The saturation field of the spin-½ Heisenberg two-leg ladder with four-spin exchange

Each cell n ∈ ℤ has spins aₙ and bₙ of length ½ (ħ = 1), and

H = H₀ − h Sᶻ_total, with H₀ = Σₙ [aₙ·aₙ₊₁ + bₙ·bₙ₊₁ + 0.25 aₙ·bₙ − (aₙ·aₙ₊₁)(bₙ·bₙ₊₁)].

Bracket h_sat, the least h at which the polarized state is a ground state.

Bounds and percentage ranges are rounded outwards (lower ends down, upper ends up). Excesses come from the printed numbers.

The polarized state has ⟨H₀⟩ = 2 × 1/4 + 0.25 × 1/4 − 1/16 = 0.5 per cell. A magnon (one spin lowered by a step) of momentum k costs an eigenvalue of h + T, where the Hermitian matrix T has

T_aa = −0.875 + 0.75 cos k, T_bb = −0.875 + 0.75 cos k, T_ab = 0.125.

With u = cos k, det(h + T) = (h + 0.75u − 1)(h + 0.75u − 0.75). This is h(h − 0.25) at k = 0 and (h − 1.5)(h − 1.75) at k = π. Over all k, the largest root in h occurs at k = π. Below it a magnon lowers the energy, so h_sat ≥ h₁ = 1.75, where det(h + T) = 0.5625(u + 1)(u + 4/3).

N magnons that change H₀ by E prove h_sat ≥ −E/N. On Bloch sums of the magnon pairs a₁b₁, a₁b₂, b₁a₂ and b₁a₃ with momentum 0, H₀ changes by [[−2.5, 1.25, 1.25, 0], [1.25, −2, −0.25, 0], [1.25, −0.25, −2, 0.75], [0, 0, 0.75, −1.75]], with lowest level at most −4.2040, so h_sat ≥ 2.1020, above h₁. Each row below limits the span from the first magnon to the last, in sites ordered a₁, b₁, a₂, …, which cramps the larger N.

N | greatest span | states | momentum | mean span | h_sat ≥ | above h₁?
2 | 48 | 96 | 0 | 1.7 | 2.1405 | yes
3 | 24 | 552 | π | 11.0 | 2.0028 | yes
4 | 16 | 1120 | 0 | 10.3 | 2.0972 | yes
5 | 12 | 990 | π | 9.8 | 1.8831 | yes
6 | 12 | 1584 | 0 | 10.5 | 1.8030 | yes

The two magnons favour a₁b₁ (46%), a₁b₂ (23%) and b₁a₂ (23%), with the rest spread over other configurations.

From above, H is the sum of the translates of

K = a₁·a₂ + b₁·b₂ + (1/8) (a₁·b₁ + a₂·b₂) − (a₁·a₂)(b₁·b₂) − h[(1/2) (aᶻ₁ + aᶻ₂ + bᶻ₁ + bᶻ₂)],

whose polarized state lies below all its states with 1, 2, 3 and 4 magnons beyond h ≈ 1.750, 2.5674, 0.583 and 0.000, so h_sat ≤ 2.568. Longer runs of sites, and added terms that cancel between translates, give these upper bounds:

best cluster tried of each length | equal shares | best terms added | excess over 2.1405 | time
a₁…b₂ | 2.568 | 2.568 | 20% | 0.05 s
a₁…a₃ | 2.687 | 2.381 | 11% | 0.08 s
a₁…b₃ | 2.635 | 2.275 | 6.3% | 0.1 s
a₁…a₄ | 2.674 | 2.205 | 3.0% | 0.2 s
a₁…b₄ | 2.588 | 2.189 | 2.3% | 0.3 s
a₁…a₅ | 2.599 | 2.160 | 0.91% | 2 s

So 2.1405 ≤ h_sat ≤ 2.160, which exceeds h₁ by 22.3 to 23.5%. The lower bound comes from the row with N = 2 and greatest span 48, and the upper from the row a₁…a₅, by separate certificates that are not printed.

With coupling g on (aₙ·aₙ₊₁)(bₙ·bₙ₊₁), and 2, 3 and 4 magnons kept within spans of only 32, 16 and 10 sites, which can understate or hide their binding:

g | h₁ | reached at | from 2 to 4 magnons | best upper bound on a₁…b₄
−0.25 | 2.125 | k = π | not needed | 2.1251
−0.5 | 2 | k = π | 2.0664 (N = 2) | 2.1247
−1.5 | 1.5 | k = π | 2.2649 (N = 2) | 2.2929
−2 | 1.25 | k = π | 2.4080 (N = 2) | 2.4227
−3 | 0.75 | k = π | 2.7187 (N = 2) | 2.7213